The kinetic energy of fluorosilane from energy bounds alone

Fluorosilane, H₃SiF, has Si–F in that order along the threefold axis z, and one H in the yz plane. It has Si–H = 1.49 Å, Si–F = 1.63 Å and ∠HSiF = 109°. Ĥ is the Coulomb Hamiltonian of 6 electrons (20 more are frozen) in 9 orbitals: 7a₁² 3e⁴ of Hartree–Fock (RHF) in cc-pVDZ, and the span of their 6 most occupied MP2 natural virtuals. Its rounded integrals define a finite-basis problem, not the continuum one. Energies are in mEh, with totals counted from E(RHF) = −390.162 Eh. The Fock levels are 7a₁ −632 (44% on F), 3e −490 (64% on H), 8a₁ 437 (72% on Si), 4e 480 (62% on Si), 9a₁ 503 (53% on Si) and 5e 621. Percentages are uncertified weights of orbitals on sets of like atoms and, below, of vectors in excitations i → a of the RHF determinant (only the largest are listed).

ψ is the lowest of 1292 ¹A′ states (in Cs), and A is the kinetic energy, ½Σp² over the 6 active electrons (in Eh). Operators are projected on these states. Enclose ⟨A⟩ in ψ from the concavity of the lowest energy of Ĥ + λA, using a sharp floor under the second level and these trial states, found anew at each λ in fixed orbitals: configuration interaction truncated by excitation rank. Bounds are rounded outwards. Widths are taken from the printed bounds; other table entries, intermediate steps and diagnostics use unrounded values.

As exceptions, the worked example's bounds on ⟨A⟩, its δ, each λ* and ratios quoted in the text come from the printed numbers. The Ritz bound U is rounded up, and Temple's L down.

Shell by shell, RHF gives 2×2.007 (7a₁) + 4×1.031 (3e) ≈ 8.14. A's spectrum lies between A₋ = 5.5 and A₊ = 15.8. With ψ as a trial state, the lowest ¹A′ level of Ĥ + λ(A − 8.1) obeys E₀(λ) ≤ E₀(0) + λ(⟨A⟩ − 8.1). So ⟨A⟩ is enclosed by a Ritz bound U ≥ E₀(0) and Temple's L = E − σ²/(β − E) ≤ E₀(±λ), where E and σ are a trial state's mean energy and spread. β is the second level (at λ = 0, 89% 3e → 8a₁) rounded down, and is proved by an untimed Cholesky factorization after lifting the lowest state. λ is in mEh per Eh.

CISDT (394 functions) has U = −40.53. At λ = 20, L = −40.488 − 41.443²/(596 + 40.488) ≈ −43.19, so ⟨A⟩ ≥ 8.1 + (−43.19 + 40.53)/20 ≈ 7.96. At λ = −20, L = −43.605 − 42.531²/(543 + 43.605) ≈ −46.69, so ⟨A⟩ ≤ 8.1 + (−40.53 + 46.69)/20 ≈ 8.41.
λ | E | σ | β | L | ⟨A⟩
−100 | −90.07 | 42.2 | 392 | −93.77 | ≤ 8.64
−50 | −54.33 | 42.6 | 493 | −57.65 | ≤ 8.45
−20 | −43.61 | 42.5 | 543 | −46.69 | ≤ 8.41
−10 | −41.68 | 42.4 | 558 | −44.67 | ≤ 8.52
−5 | −41.01 | 42.3 | 565 | −43.96 | ≤ 8.79
0 | −40.53 | 42.1 | 572 | −43.43 | –
5 | −40.24 | 42.0 | 578 | −43.10 | ≥ 7.58
10 | −40.14 | 41.8 | 584 | −42.95 | ≥ 7.85
20 | −40.49 | 41.4 | 596 | −43.19 | ≥ 7.96
50 | −45.69 | 40.0 | 627 | −48.07 | ≥ 7.94
100 | −66.90 | 37.1 | 661 | −68.79 | ≥ 7.81

Summed over excited states, the uncertified curvature −E₀″(0) is χ = 2×0.349²/711 (89% 3e → 4e) + 2×0.438²/776 (78% 7a₁ → 8a₁) + 2×1.66²/848 (78% 7a₁ → 9a₁) + … ≈ 0.00757. If the uncertainty δ = U − L(0) = 2.90 and χ stayed constant, ±λ would give a width of 2δ/λ + χλ, which is least, 0.42, at λ* = √(5.80/0.00757) ≈ 28. Of the actual 0.45, rounding aside, about 52% comes from the errors of L, 34% from curvature and the rest from the error of U.

For each trial space, trying round λ in a range set by λ*, the excitation gap and A's spread, and with the width in units of 0.0379, the distance from RHF's 8.1398 to the uncertified true 8.1777:
trial | dimension | ms each | δ | λ* | best λ tried | lower | upper | width
RHF | 1 | <0.1 | 110 | 170 | ±100 | 6.6 | 10.7 | 110
CISD | 102 | 0.7 | 4.1 | 33 | 50, −20 | 7.91 | 8.49 | 15
CISDT | 394 | 11 | 2.9 | 28 | ±20 | 7.96 | 8.41 | 12
CISDTQ | 879 | 110 | 0.037 | 3.1 | ±2 | 8.151 | 8.205 | 1.4
CISDTQ5 | 1197 | 280 | 0.013 | 1.9 | ±2 | 8.163 | 8.193 | 0.79

From CISDT to CISDTQ5, δ shrinks 220-fold and the width 15-fold. The RHF value, 8.1398, is first excluded by CISDTQ, and CISDTQ5 proves that correlation in this space raises ⟨A⟩ by 0.023 to 0.054 Eh. Of the uncertified shift, 0.0379, changes of occupation (chiefly 7a₁ −0.012, 3e −0.043, 8a₁ +0.010, 4e +0.022 and 9a₁ +0.014) supply 0.0443. The other −0.0064 is off-diagonal, A_pq times the density matrix, with its largest terms from 7a₁–9a₁ (2×1.08×0.00443 ≈ 0.0096), 7a₁–8a₁ (2×0.414×(−0.0108) ≈ −0.0089) and 3e–5e (4×0.316×(−0.00396) ≈ −0.0050).

Varying Si–F, with new orbitals but λ kept near its best value above, CISDTQ5 gives:
Si–F | RHF value | β − U | δ | λ | lower | upper
1.40 Å | 6.927 | 567 | 0.022 | ±2 | 6.959 | 6.991
1.63 Å | 8.14 | 613 | 0.013 | ±2 | 8.163 | 8.193
1.90 Å | 9.583 | 656 | 0.014 | ±2 | 9.583 | 9.622
2.60 Å | 17.125 | 155 | 1.6 | ±10 | 16.94 | 17.59

So ⟨A⟩ rises at each step from 1.40 Å to 2.60 Å.